Weighted Anderson clusters for a spin-(2, ½, ½, ½) Heisenberg strip with four sites and one pentagon per cell

Each cell n ∈ ℤ has spins aₙ, bₙ, cₙ and dₙ of lengths 2, ½, ½ and ½ (ħ = 1), and

H = Σₙ [aₙ·bₙ + dₙ·aₙ₊₁ + aₙ·aₙ₊₁ + bₙ·cₙ + cₙ·dₙ].

Bound the ground-state energy per cell, e, by sharing each coupling among its copies in a finite cluster, equally and then optimally.

Gaps come from the printed, rounded bounds.

If the translates of K add up to H, then e is at least K's lowest level. All bounds are verified and rounded outwards. On the consecutive sites a₁, b₁, c₁, d₁, a₂ (written a₁…a₂), equal shares give

K = a₁·b₁ + d₁·a₂ + a₁·a₂ + b₁·c₁ + c₁·d₁.

The lowest sectors of K begin at −(12 + √26)/2 ≈ −8.550 for total spin ½ (6 multiplets), −7.426 for 3/2 (8), −5.364 for 5/2 (8) and −2.364 for 7/2 (7). So e ≥ −8.550.

On d₁…b₃, equal shares give

K = (1/2) (a₂·b₂ + a₃·b₃ + d₁·a₂ + d₂·a₃) + a₂·a₃ + b₂·c₂ + c₂·d₂.

The lowest sectors of K begin at −8.2981 for total spin ½ (20 multiplets), −7.600 for 3/2 (30), −6.385 for 5/2 (31) and −4.548 for 7/2 (26). So e ≥ −8.299.

The lowest multiplet has ⟨a₂·b₂⟩ = −0.62 and ⟨a₃·b₃⟩ = −1.34; ⟨d₁·a₂⟩ = −1.34 and ⟨d₂·a₃⟩ = −0.62. To first order, moving part of a positive coupling to a copy with a higher mean raises the level. Optimizing and rounding gives

K = 0.6 a₂·b₂ + 0.4 a₃·b₃ + 0.4 d₁·a₂ + 0.6 d₂·a₃ + a₂·a₃ + b₂·c₂ + c₂·d₂.

The lowest sectors of K begin at −8.1874 for total spin ½, −7.662 for 3/2, −6.482 for 5/2 and −4.607 for 7/2. So e ≥ −8.188.

Matrix-product states of bond dimension χ give e ≤ −6.646 (χ = 2), −7.018 (χ = 4), −7.112 (χ = 8), −7.130 (χ = 16), −7.138 (χ = 32) and −7.140 (χ = 48). For 10 of the 15 clusters tried, picked by their results, the table has the lower bound with equal shares, that level's total spin, and the bound with optimized shares. A gap is the distance to −7.140 as a fraction of |e| ≈ 7.140.

cluster | spins | states | equal shares | total spin | gap | optimized | gap | time
a₁…a₂ | 5 | 200 | −8.550 | ½ | 20% | −8.550 | 20% | 0.02 s
a₁…b₂ | 6 | 400 | −8.268 | 1 | 16% | −8.264 | 16% | 0.02 s
d₁…b₃ | 7 | 800 | −8.299 | ½ | 16% | −8.188 | 15% | 0.04 s
a₁…d₂ | 8 | 1600 | −8.564 | 0 | 20% | −8.264 | 16% | 0.07 s
b₁…a₃ | 8 | 1600 | −8.564 | 0 | 20% | −8.264 | 16% | 0.07 s
c₁…b₃ | 8 | 1600 | −8.409 | 1 | 18% | −8.185 | 15% | 0.07 s
d₁…c₃ | 8 | 1600 | −8.409 | 1 | 18% | −8.185 | 15% | 0.07 s
a₁…a₃ | 9 | 8000 | −7.606 | 1 | 6.5% | −7.462 | 4.5% | 0.2 s
a₁…b₃ | 10 | 16000 | −7.664 | ½ | 7.3% | −7.461 | 4.5% | 0.8 s
b₁…d₃ | 11 | 12800 | −8.570 | ½ | 20% | −8.183 | 15% | 0.6 s

So −7.461 ≤ e ≤ −7.140. The lower bound comes from the row a₁…b₃, by a separate certificate that is not printed. On c₁…b₃ optimizing gains 0.224. With the rest kept equal, reweighting aₙ·bₙ alone recovers 24% of the unrounded gain; dₙ·aₙ₊₁ alone, 0.1%; cₙ·dₙ alone, 58% (separate gains need not add up).

On a₁…b₃, the rounded shares below, listed from left to right, prove e ≥ −7.463. This cluster's −7.461 in the table above uses the shares before rounding. At the optimum, some state of the lowest level gives all copies of a term one mean. The means are uncertified.

term | copies' means at equal shares | new shares | common mean at the optimum | trial state
aₙ·bₙ | −1.45, −0.66, −1.39 | 0.31, 0.68, 0.01 | −1.213 | −1.070
dₙ·aₙ₊₁ | −0.97, −1.44 | 0.69, 0.31 | −1.217 | −1.323
aₙ·aₙ₊₁ | −4.90, −4.70 | 0.5, 0.5 | −4.681 | −4.420
bₙ·cₙ | 0.16, −0.67 | 0.5, 0.5 | −0.177 | −0.489
cₙ·dₙ | −0.57, 0.09 | 0.5, 0.5 | −0.174 | 0.161

With coupling J on cₙ·dₙ, the cluster d₁…b₃ has these rounded best shares. The upper bounds use χ ≤ 16.

J | equal-share bound | shares of aₙ·bₙ | dₙ·aₙ₊₁ | e ≥ | e ≤
0.25 | −8.328 | 0.75, 0.25 | 0.5, 0.5 | −8.277 | −7.274
0.5 | −8.293 | 0.75, 0.25 | 0.5, 0.5 | −8.231 | −7.225
1.5 | −8.622 | 0.5, 0.5 | 0.25, 0.75 | −8.472 | −7.408
2 | −8.981 | 0.5, 0.5 | 0.25, 0.75 | −8.812 | −7.717